Binary alloy on the hexagonal diamond lattice, with V₁, V₁′ and V₂

The infinite hexagonal diamond lattice has sites (1,0,−1), (0,0,0), (0,0,3), (1,0,4), repeated with periods (1,1,0), (−1,2,0) and (0,0,8), with metric R² = 8x² + 8xy + 8y² + z². Each site has an occupation n = 0 or 1, and H = Σ V nᵢnⱼ, counting each pair once, with couplings labelled by symmetry class. A solute atom has n = 1, and a host atom n = 0.

class | R² | example | pairs per site
1 | 9 | (1,0,−1) to (0,0,0), Δz = ±1 | 3/2
1′ | 9 | (0,0,0) to (0,0,3), Δz = ±3 | 1/2
2 | 24 | (0,0,0) to (1,1,0), Δz = 0 | 3

Bound the least energy per site E₀ at each concentration θ from 0 to 1/2, for (V₁, V₁′, V₂) = (5, −1, 4), (4, −2, 1) and (3, −2, 1).

With spatial averages θ = ⟨n⟩ and P = ⟨nᵢnⱼ⟩, the energy per site is E = (3/2)V₁P₁ + (1/2)V₁′P₁′ + 3V₂P₂. An inequality that holds in every state of a small cluster can be averaged over all the cluster's symmetry images. That makes it a linear constraint on these moments in any configuration, periodic or not. Below, a, b, c, … are the values on a cluster's sites, in order, and brackets give the classes of their pairs. Coexisting domains of two structures attain the chord between their points (θ, E). Kanamori's method proves a chord to be E₀ by writing E minus the chord as a sum of nonnegative terms.

For (5, −1, 4), E = (15/2)P₁ − (1/2)P₁′ + 12P₂. A search of periodic cells suggests these structures, with moments (θ, P₁, P₁′, P₂):
I: the pure host; (0, 0, 0, 0); E = 0
II: solute atoms only at (0,2,−1), (0,0,0), (0,0,3), (0,2,4), with periods (0,0,8), (2,2,0), (−2,4,0) (16-site cell, space group P6₃/mmc); (1/4, 0, 1/4, 0); E = −1/8
III: solute atoms only where x + y ≡ 0 mod 3 (12-site cell, space group Cmcm); (1/3, 1/9, 1/3, 0); E = 2/3
IV: solute atoms only where x + y ≡ 0 mod 2 (8-site cell, space group Pmma); (1/2, 1/6, 1/2, 1/6); E = 3

On the pair a (0,0,0), b (0,0,3) [in class 1′], L₁ = ⟨b(1−a)⟩ = θ − P₁′ ≥ 0.
Chord I–II is exact, as E + (1/2)θ = (1/2)L₁ + (15/2)P₁ + 12P₂ ≥ 0.
On the tetrahedron a (1,0,−1), b (2,−1,0), c (0,0,0), d (1,1,0) [ab, ac, ad in class 1; bc, bd, cd in 2], the integer N = a+b+c+d has ⟨N⟩ = 4θ and ⟨N²⟩ = 4θ + 6P₁ + 6P₂, so (N−1)(N−2) ≥ 0 gives L₂ = 1 − 4θ + 3P₁ + 3P₂ ≥ 0.
Chord II–III is exact, as E − ((19/2)θ − 5/2) = (1/2)L₁ + (5/2)L₂ + (9/2)P₂ ≥ 0.
On (2,−1,0), (0,0,0), (1,1,0) [all pairs in class 2], (a+b+c−1)(a+b+c−2) ≥ 0 gives L₃ = 1 − 3θ + 3P₂ ≥ 0.
Chord III–IV is exact, as E − (14θ − 4) = (1/2)L₁ + (5/2)L₂ + (3/2)L₃ ≥ 0.

The formation energies E − 19θ are −39/8 (II), −17/3 (III) and −13/2 (IV). A linear program at fixed θ also bounds E₀, starting from the range that the one-site moment leaves each term alone (Fréchet's inequalities). The table gives its bound at the θ of II, III and IV as larger clusters are admitted, and the worst gap there, relative to the 7/4 by which IV beats a random arrangement with the same θ, which has E = 19/4.

θ | 1/4 | 1/3 | 1/2 | gap
each term alone (Fréchet) | −1/8 | −1/6 | −1/4 | 186%
plus L on ≤ 3 sites | −1/8 | −1/6 | 7/4 | 71%
plus L on ≤ 4 sites | −1/8 | 2/3 | 3 | 0

For (4, −2, 1), E = 6P₁ − P₁′ + 3P₂. The candidates are:
I: θ = 0, E = 0
II: θ = 1/4, E = −1/4
V: solute atoms only where 2x − 5y ≡ 0, 3, 11, 14, 15, 23 mod 24 (32-site cell, space group Cmcm); (3/8, 0, 3/8, 1/6); E = 1/8
VI: solute atoms only at (7,0,−1), (−4,1,−1), (8,1,−1), (0,2,−1), (1,6,−1), (0,8,−1), (2,−1,0), (0,0,0), (3,0,0), (4,1,0), (2,2,0), (1,4,0), (2,−1,3), (0,0,3), (3,0,3), (4,1,3), (2,2,3), (1,4,3), (7,0,4), (−4,1,4), (8,1,4), (0,2,4), (1,6,4), (0,8,4), with periods (0,0,8), (3,3,0), (−6,9,0) (60-site cell, space group Cmcm); (2/5, 0, 2/5, 2/9); E = 4/15
VII: solute atoms only at (2,−2,−1), (3,−1,−1), (4,0,−1), (−1,1,−1), (5,1,−1), (−2,3,−1), (1,6,−1), (0,0,0), (1,1,0), (7,1,0), (2,2,0), (0,3,0), (3,3,0), (1,4,0), (0,0,3), (1,1,3), (7,1,3), (2,2,3), (0,3,3), (3,3,3), (1,4,3), (2,−2,4), (3,−1,4), (4,0,4), (−1,1,4), (5,1,4), (−2,3,4), (1,6,4), with periods (0,0,8), (4,4,0), (−4,8,0) (64-site cell, space group Cmcm); (7/16, 1/24, 7/16, 11/48); E = 1/2
VIII: solute atoms only where x − y ≡ 1 mod 3 (4-site cell, space group P-6m2); (1/2, 0, 1/2, 1/2); E = 1

Chord I–II is exact, as E + θ = L₁ + 6P₁ + 3P₂ ≥ 0.
Chord II–V is exact, as E − (3θ − 1) = L₁ + L₂ + 3P₁ ≥ 0.
On a (3,−1,−1), b (1,0,−1), c (−1,1,−1), d (2,1,−1), e (0,2,−1), f (1,3,−1), g (2,−1,0), k (0,0,0), l (3,0,0), m (1,1,0), o (−1,2,0), p (2,2,0), r (0,3,0), add these lines, whose means follow the arrows:
  −2(a + c + f) − 3(g + k + l + o + p + r) − 4(b + d + e + m) → −40θ
  3(bg + bk + dl + dp + eo + er) + 2(ag + al + bm + ck + co + dm + em + fp + fr) → 36P₁
  2(gk + lp + or) + ab + ad + bc + ce + df + ef + gm + km + lm + mo + mp + mr → 18P₂
Over 2¹³ states the least sum is −12, so L₄ = 6 − 20θ + 18P₁ + 9P₂ ≥ 0.
Chord V–VI is exact, as E − ((17/3)θ − 2) = L₁ + (1/3)L₄ ≥ 0.
On (1,0,−1), (0,0,0), (1,1,0) [ab, ac in 1; bc in 2], (a+b+c−1)(a+b+c−2) ≥ 0 gives L₅ = 1 − 3θ + 2P₁ + P₂ ≥ 0.
Chord VI–VII is not proved: E − ((56/9)θ − 47/21) = L₁ + (16/63)L₄ + (5/7)L₅ ≥ 0 falls 1/63 short, at moments (3/7, 0, 3/7, 2/7) for which no structure was found.
Chord VII–VIII is exact, as E − (8θ − 3) = L₁ + 3L₅ ≥ 0.
The formation energies E − 8θ are −9/4 (II), −23/8 (V), −44/15 (VI), −3 (VII) and −3 (VIII). At θ = 7/16 the linear program's bound, with Fréchet's inequalities always kept, drops from 1/2 to 23/48 without L₅. No other single L matters there.

For (3, −2, 1), E = (9/2)P₁ − P₁′ + 3P₂. The candidates are:
I: θ = 0, E = 0
II: θ = 1/4, E = −1/4
V: θ = 3/8, E = 1/8
IX: solute atoms only at (0,−1,−1), (4,0,−1), (2,1,−1), (0,2,−1), (2,−1,0), (0,0,0), (0,3,0), (1,4,0), (2,−1,3), (0,0,3), (0,3,3), (1,4,3), (0,−1,4), (4,0,4), (2,1,4), (0,2,4), with periods (0,0,8), (3,3,0), (−3,6,0) (36-site cell, space group Cmcm); (4/9, 2/27, 4/9, 5/27); E = 4/9
IV: θ = 1/2, E = 3/4

Chord I–II is exact, as E + θ = L₁ + (9/2)P₁ + 3P₂ ≥ 0.
Chord II–V is exact, as E − (3θ − 1) = L₁ + L₂ + (3/2)P₁ ≥ 0.
On a cluster of 16 sites, optimized weights (not listed), checked on all 2¹⁶ states, give L₆ = 60 − 200θ + 167P₁ + 90P₂ ≥ 0.
Chord V–IX is not proved: E − ((23/5)θ − 1162/725) = L₁ + (304/725)L₂ + (48/725)L₅ + (27/1450)L₆ ≥ 0 falls 2/725 short, at moments (64/145, 2/29, 64/145, 27/145) for which no structure was found.
Chord IX–IV is exact, as E − ((11/2)θ − 2) = L₁ + (1/2)L₂ + (3/2)L₅ ≥ 0.
The formation energies E − (13/2)θ are −15/8 (II), −37/16 (V), −22/9 (IX) and −5/2 (IV). At θ = 1/2 the linear program's bound drops from 3/4 to 107/154 without L₅. No other single L matters there.

The searches whose results were kept took 2 s.